Frustrating spins 1/2 on a tetrahedron with a dangling site on each vertex

All 8 sites have spin s = 1/2. H = Σ J Sᵢ·Sⱼ over 10 bonds:
J = 1 on 1–3, 2–3, 3–4
J = −1 on 1–5, 2–6, 3–7, 4–8
J = x on 1–2, 1–4, 2–4
As x rises from 0, bound the first point x* at which the ground state's total spin changes.

Bounds are rounded outwards (lower ones down, upper ones up), and the intercepts and slopes of the states' lines are rounded up. Percentages come from the printed bounds.

Write H = A + xB. For x ≤ 0, Lieb–Mattis applies to the sublattices {1,2,4,5,6,8} and {3,7}, of spins 6×1/2 = 3 and 2×1/2 = 1, so S = 2. Let E be the lowest energy with S = 2, and F that of the other 4 sectors. Certified diagonalization (<0.1 s) gives, at x = 0:
S | multiplets | energy ≥ | slope ⟨B⟩ ≤
0 | 14 | −1.719 | −0.037
1 | 28 | −1.958 | 0.442
2 | 20 | −2.142 | 0.750
3 | 7 | −1.869 | 0.751
4 | 1 | −0.251 | 0.751

Split B into solvable pieces, with S(…) summing spins:
  0.5 S(1,2,4)² ≥ 0.5×(1/2)×(3/2) = 0.375
Subtract the squares' s(s+1) terms, 1.5×0.75 = 1.125. So B ≥ 0.375 − 1.125 = −0.75. By Weyl, F ≥ −1.958 − 0.75x while E's state at x = 0 gives E ≤ −2.141 + 0.75x, so x* ≥ 0.183/1.5 ≥ 0.122.

E and F are concave, so they lie above their chords and below their states' lines ⟨A⟩ + x⟨B⟩. The spin holds while one of E's lines is under F's chords, and has changed once one of F's lines is under E's chords. A coarse scan first finds the spin changed at x = 0.5, so start there.
x = 0.5: E ≥ −1.767 with line −2.141 + 0.75x, and F ≥ −1.876 (S = 0) with line −1.59 − 0.569x.
  −2.141 + 0.75x minus F's chord is −0.183 at 0 and 0.11 at 0.5, so x* ≥ 0.5×0.183/0.293 ≥ 0.31.
  −1.59 − 0.569x minus E's chord is 0.552 at 0 and −0.1075 at 0.5, so x* ≤ 0.5×0.552/0.6595 ≤ 0.42.
x = 0.35: E ≥ −1.88 with line −2.141 + 0.75x, and F ≥ −1.853 (S = 1) with line −1.895 + 0.122x.
  [0, 0.35] is safe: at worst, at 0.35, −1.878 < −1.853.
  −2.141 + 0.75x minus F's chord is −0.0255 at 0.35 and 0.11 at 0.5, so x* ≥ 0.35 + 0.15×0.0255/0.1355 ≥ 0.378.
  −1.895 + 0.122x minus E's chord is 0.0277 at 0.35 and −0.067 at 0.5, so x* ≤ 0.35 + 0.15×0.0277/0.0947 ≤ 0.394.
x = 0.4: E ≥ −1.842 with line −2.1418 + 0.7497x, and F ≥ −1.8479 (S = 1) with line −1.8709 + 0.0578x.
  −2.1418 + 0.7497x minus F's chord is −0.026405 at 0.35 and 0.00598 at 0.4, so x* ≥ 0.35 + 0.05×0.026405/0.032385 ≥ 0.3907.
  −1.8709 + 0.0578x minus E's chord is 0.02933 at 0.35 and −0.00578 at 0.4, so x* ≤ 0.35 + 0.05×0.02933/0.03511 ≤ 0.3918.

So 0.3907 ≤ x* ≤ 0.3918. The width is 0.28% of the lower end, and Weyl's bound reached 31% of that end. To first order in x, S = 0 would cross at (−1.719 + 2.142)/(0.75 + 0.037) ≈ 0.537. Classical spins start to cant near 0.333. Further diagonalization finds a ground state with S = 1 at x = 0.393; S = 0 at x = 0.5, 1, 1.5, 2, 3, 5 and 10.